A quantum dot of 15 unit cubes in three layers

Layer 1:
· · · ·
A · · ·
B C · ·

Layer 2:
· D · ·
E F · ·
G H · ·

Layer 3:
· I J K
L M N O
· · · ·

Layers are stacked along z, with x to the right and y up the page. Bound the lowest eigenvalue λ of the continuum −∇² in the union of A to O, with ψ = 0 on its surface. Then bound the probabilities of some well-occupied cubes.

Bounds, including those on probabilities, are rounded outwards (lower ones down, upper ones up). Gaps and the probabilities' ranges come from the printed bounds.

Enlarging the dot lowers λ, so the enclosing 4×3×3 box gives λ ≥ π²(1/16 + 1/9 + 1/9) ≥ 2.810. The ball of the same volume 15, with a radius just under 1.5300, lies lower too (Faber–Krahn), so λ ≥ π²/1.5300² ≥ 4.216. Along a wall-to-wall chord of length ℓ, the kinetic energy is at least π²/ℓ² per unit probability. Summed over the axis-parallel chords through a point, 1/ℓ² is 1/16 + 1/4 + 1/4 = 9/16 in M; 1/9 + 1/4 + 1/4 = 11/18 in E, F, H and I; 1/4 + 1/4 + 1/4 = 3/4 in B and G; 1/16 + 1/9 + 1 = 169/144 in L; 1/16 + 1/4 + 1 = 21/16 in N and O; 1/9 + 1/4 + 1 = 49/36 in A, D, J and K; and no less in C. So λ ≥ 9π²/16 ≥ 5.551.

A plane section, which costs at least its own lowest level (certified separately), can replace two of the chords. Each cube then pays for its section and for the chord normal to it.

normal | sections and their lower bounds | a cheapest cube | λ ≥
x | CDFHIM 4.66; ABEGL 4.69; JN, KO 12.33 | M: 4.66 + π²/16 | 5.27
y | AEFLMNO 4.48; BCGH 4.93; DIJK 9.35 | F: 4.48 + π²/9 | 5.57
z | IJKLMNO 3.49; DEFGH 4.69; ABC 9.58 | L: 3.49 + π²/9 | 4.58

The inscribed 3×2×1 box IJKMNO gives λ ≤ 49π²/36 ≤ 13.44. A better trial state mixes the normalized ground states of four boxes, each extended by zero: u₁ on ABEG (1×2×2, level 14.81), u₂ on BCGH (2×1×2, level 14.81), u₃ on EFGH (2×2×1, level 14.81) and u₄ on EFLM (2×1×2, level 14.81). Where they overlap, (∫uᵢuⱼ, ∫∇uᵢ·∇uⱼ) is (0.360, 2.67) for u₁u₂, u₁u₃, u₂u₃ and u₃u₄; (0.114, 0.283) for u₁u₄. These are rounded to the safe side, and ψ = 9u₁ + 8u₂ + 10u₃ + 7u₄ has ∫ψ² ≥ 533.004 and ∫|∇ψ|² ≤ 6055.878, so λ ≤ 11.37.

Hersch's method gives each shared face its own number p, and adds p∫ψ² over that face to the energy on one side and −p∫ψ² on the other, which changes nothing in total. Each cube then separates into intervals with these Robin coefficients at their ends (∞ at walls), and λ is at least the lowest cube's level. The table gives each interval's two coefficients and its ground state, with rounded constants and coordinates measured within the cube, and adds up the exact levels, each rounded down.

cube | x ends: ground state | y | z | level ≥
A | (∞, ∞): sin(πx) | (−0.8, ∞): sin(0.759(1−y)) | (∞, −1.7): sinh(1.55z) | 9.86 + 0.57 − 2.42 = 8.01
B | (∞, 0.9): sin(1.99x) | (∞, 0.8): sin(1.96y) | (∞, −0.9): sin(0.542z) | 3.97 + 3.83 + 0.29 = 8.09
C | (−0.9, ∞): sin(0.542(1−x)) | (∞, ∞): sin(πy) | (∞, −1.6): sinh(1.43z) | 0.29 + 9.86 − 2.04 = 8.11
D | (∞, ∞): sin(πx) | (−1.7, ∞): sinh(1.55(1−y)) | (∞, −0.8): sin(0.759z) | 9.86 − 2.42 + 0.57 = 8.01
E | (∞, −0.2): sin(1.43x) | (0.6, ∞): sin(1.88(1−y)) | (1.7, 1.4): cos(1.56z − 0.83) | 2.05 + 3.53 + 2.43 = 8.01
F | (0.2, ∞): sin(1.69(1−x)) | (0.5, 1.7): cos(1.29y − 0.37) | (∞, 0.6): sin(1.88z) | 2.85 + 1.66 + 3.53 = 8.04
G | (∞, 0.3): sin(1.74x) | (∞, −0.6): sin(1.05y) | (0.9, ∞): sin(1.99(1−z)) | 3.03 + 1.10 + 3.97 = 8.10
H | (−0.3, ∞): sin(1.35(1−x)) | (∞, −0.5): sin(1.17y) | (1.6, ∞): sin(2.20(1−z)) | 1.82 + 1.35 + 4.83 = 8.00
I | (∞, 1.9): sin(2.27x) | (−1.3, ∞): sinh(0.978(1−y)) | (0.8, ∞): sin(1.96(1−z)) | 5.14 − 0.96 + 3.83 = 8.01
J | (−1.9, 2.1): sinh(1.90(1−x) + 1.5) | (−0.3, ∞): sin(1.35(1−y)) | (∞, ∞): sin(πz) | −3.60 + 1.82 + 9.86 = 8.08
K | (−2.1, ∞): sinh(2.03(1−x)) | (0, ∞): cos(πy/2) | (∞, ∞): sin(πz) | −4.12 + 2.46 + 9.86 = 8.20
L | (∞, −1.1): sinh(0.553x) | (∞, ∞): sin(πy) | (−1.4, ∞): sinh(1.14(1−z)) | −0.31 + 9.86 − 1.31 = 8.24
M | (1.1, 2.2): cos(1.57x − 0.61) | (∞, 1.3): sin(2.12y) | (−0.6, ∞): sin(1.05(1−z)) | 2.44 + 4.49 + 1.10 = 8.03
N | (−2.2, 2.1): cosh(2.20(1−x) + 1.9) | (∞, 0.3): sin(1.74y) | (∞, ∞): sin(πz) | −4.85 + 3.03 + 9.86 = 8.04
O | (−2.1, ∞): sinh(2.03(1−x)) | (∞, 0): sin(πy/2) | (∞, ∞): sin(πz) | −4.12 + 2.46 + 9.86 = 8.20

Hence λ ≥ 8.00, set by H, which beats the planes' 5.57. Subdividing tightens this. Each row below uses the optimal p on its grid for the lower bound, and Rayleigh–Ritz with piecewise triquadratic functions for the upper one. Graded parts grow as 1:3:5 from both ends.

parts per side | numbers p | functions | lower | upper | gap/upper | time
1 | 21 | 43 | 8.06 | 9.83 | 18% | 10 ms
2 equal | 264 | 615 | 8.64 | 9.61 | 10% | 50 ms
4 equal | 2496 | 6223 | 9.06 | 9.53 | 4.9% | 0.5 s
4 graded | 2496 | 6223 | 9.16 | 9.50 | 3.6% | 0.4 s
6 graded | 8856 | 22583 | 9.30 | 9.48 | 1.9% | 4.0 s

Add a potential ±v where the ground state has probability P. As a trial state it gives λ(±v) ≤ λ ± vP, so with λ ≤ 9.48, Hersch's lower bounds on λ(+v) and λ(−v) confine P.

place | v | λ(+v) ≥ | λ(−v) ≥ | proved range of P | best trial state
F | 5 | 9.92 | 7.61 | 8.8% to 37.4% | 21.3%
E | 5 | 9.87 | 7.67 | 7.8% to 36.2% | 20.8%
G | 5 | 9.59 | 8.01 | 2.2% to 29.4% | 14.6%